The third electron miniband of a nonpolar ZnO/MgZnO superlattice with seven layers in 8 nm

At zero in-plane momentum, an electron's envelope u(z) has H = −(d/dz) p (d/dz) + V, with p = (38.1/m) meV nm² for a relative mass m. These model layers repeat without end:

layer | material | d (nm) | V (meV) | m
1 | Mg0.3Zn0.7O | 0.8 | 420 | 0.3
2 | ZnO | 1.5 | 0 | 0.24
3 | Mg0.3Zn0.7O | 1 | 420 | 0.3
4 | ZnO | 1.5 | 0 | 0.24
5 | Mg0.3Zn0.7O | 0.5 | 420 | 0.3
6 | ZnO | 1.5 | 0 | 0.24
7 | Mg0.1Zn0.9O | 1.2 | 140 | 0.26

Enclose miniband 3 for all Bloch vectors, in meV.

All bounds are rounded outwards (lower ones down, upper ones up). Widths, gaps and percentages come from the printed bounds.

A free (Neumann) cut lets u jump, so it can only lower the levels. A hard (Dirichlet) one forces u = 0, and can only raise them. Neither leaves any dependence on the Bloch vector. Cutting all seven interfaces leaves boxes with levels V + p(jπ/d)², from j = 0 if free and j = 1 if hard. Here p ≈ 127.00, 158.75, 127.00, 158.75, 127.00, 158.75, 146.54 and pπ²/d² ≈ 1958.5, 696.36, 1253.4, 696.36, 5013.8, 696.36, 1004.4. Rounded outwards, the free levels start 0, 0, 0, 140 and the hard ones 697, 697, 697, 1145.

Cutting through the middles of layers 1, 3 and 5 leaves three wells.

between layers | lowest free levels ≥ | lowest hard levels ≤
1 and 3 | 127.8, 537.3 | 269.3, 1092.8
3 and 5 | 112.9, 550.2 | 301.5, 1220.2
5 and 1 | 96.7, 333.3 | 185.2, 601.2

Sorted, these put miniband 3 in [127.8, 301.5] and miniband 4 above 333.3, which proves a gap between them.

Each level is certified by a count. A layer's solution with end values u and w gives ⟨H − E⟩ = a(u² + w²) − 2buw, where q = √(|E − V|/p), a = pq cot qd and b = pq/sin qd (hyperbolic if E < V). Adding these forms gives an exact Schur complement, a cyclic matrix in which neighbouring interfaces couple by −b (the last by +b if u is antiperiodic). So the levels below E number Σ ⌊qd/π⌋, over layers with E > V, plus that matrix's negative pivots (Wittrick–Williams).

By Floquet theory the bottom of miniband 3 is the third periodic level. At E = 212.2, with p and q unrounded in the later columns:

layer | E − V | q | qd | a | b
1 | −207.8 | 1.2791 | 1.023 | 210.644 | 134.091
2 | 212.2 | 1.1562 | 1.734 | −30.267 | 186.018
3 | −207.8 | 1.2791 | 1.279 | 189.723 | 98.001
4 | 212.2 | 1.1562 | 1.734 | −30.267 | 186.018
5 | −207.8 | 1.2791 | 0.640 | 287.724 | 237.476
6 | 212.2 | 1.1562 | 1.734 | −30.267 | 186.018
7 | 72.2 | 0.7019 | 0.842 | 91.770 | 137.847

From the interface before layer 1, the diagonal is 302.414, 180.377, 159.456, 159.456, 257.457, 257.457, 61.503 and the corner entry −137.847. These rounded entries have pivots 302, 121, −127, 235, 110, −253, 0.41, of the same signs as the exact ones, so the count is 0 + 2 = 2 and the bottom is above 212.2.

The top of miniband 3 is the third antiperiodic level. At E = 245.9:

layer | E − V | q | qd | a | b
1 | −174.1 | 1.1708 | 0.937 | 202.67 | 137.71
2 | 245.9 | 1.2446 | 1.867 | −60.27 | 206.56
3 | −174.1 | 1.1708 | 1.171 | 180.34 | 102.04
4 | 245.9 | 1.2446 | 1.867 | −60.27 | 206.56
5 | −174.1 | 1.1708 | 0.585 | 282.37 | 240.05
6 | 245.9 | 1.2446 | 1.867 | −60.27 | 206.56
7 | 105.9 | 0.8501 | 1.020 | 76.49 | 146.18

From the interface before layer 1, the diagonal is 279.16, 142.40, 120.07, 120.07, 222.10, 222.10, 16.22 and the corner entry 146.18. These rounded entries have pivots 279, 74.5, −453, 143, −76.1, 979, −0.41, of the same signs as the exact ones, so the count is 0 + 3 = 3 and the top is below 245.9.

Bisecting on the same count gives the levels for each choice of cut:

cut at | bottom ≥ | top ≤ | excess over the last row's width | time
every interface | 0 | 697 | 1976% | –
every barrier | 127.8 | 301.5 | 417% | 0.5 s
middle of layer 1 only | 212.2 | 255.5 | 29% | 0.1 s on average
middle of layer 2 only | 184 | 413 | 582% | –
middle of layer 3 only | 195.1 | 247.5 | 56% | –
middle of layer 4 only | 211 | 412 | 499% | –
middle of layer 5 only | 190.7 | 267.4 | 128% | –
middle of layer 6 only | 183 | 340 | 368% | –
middle of layer 7 only | 211.2 | 272.0 | 81% | –
no cut | 212.26 | 245.84 | – | 92 ms

The free cut in layer 5 loses about 22 at the bottom. Adding γu² just after it and subtracting γu² just before it changes nothing in the uncut crystal, but makes the bound 205.19 at γ = −160, 212.26 at γ = −330 and 203.43 at γ = −650 meV nm. These γ are chosen from the uncut crystal's edge state, as about half, once and twice its p(du/dz)/u ≈ −327 there.

With no cut, the bottom is also at most 212.27 and the top at least 245.83, so the width lies in [33.56, 33.58]. Miniband 2 ends in [183.15, 183.16], so the gap below lies in [29.10, 29.12]. Miniband 4 starts in [418.54, 418.55], so the gap above lies in [172.70, 172.72].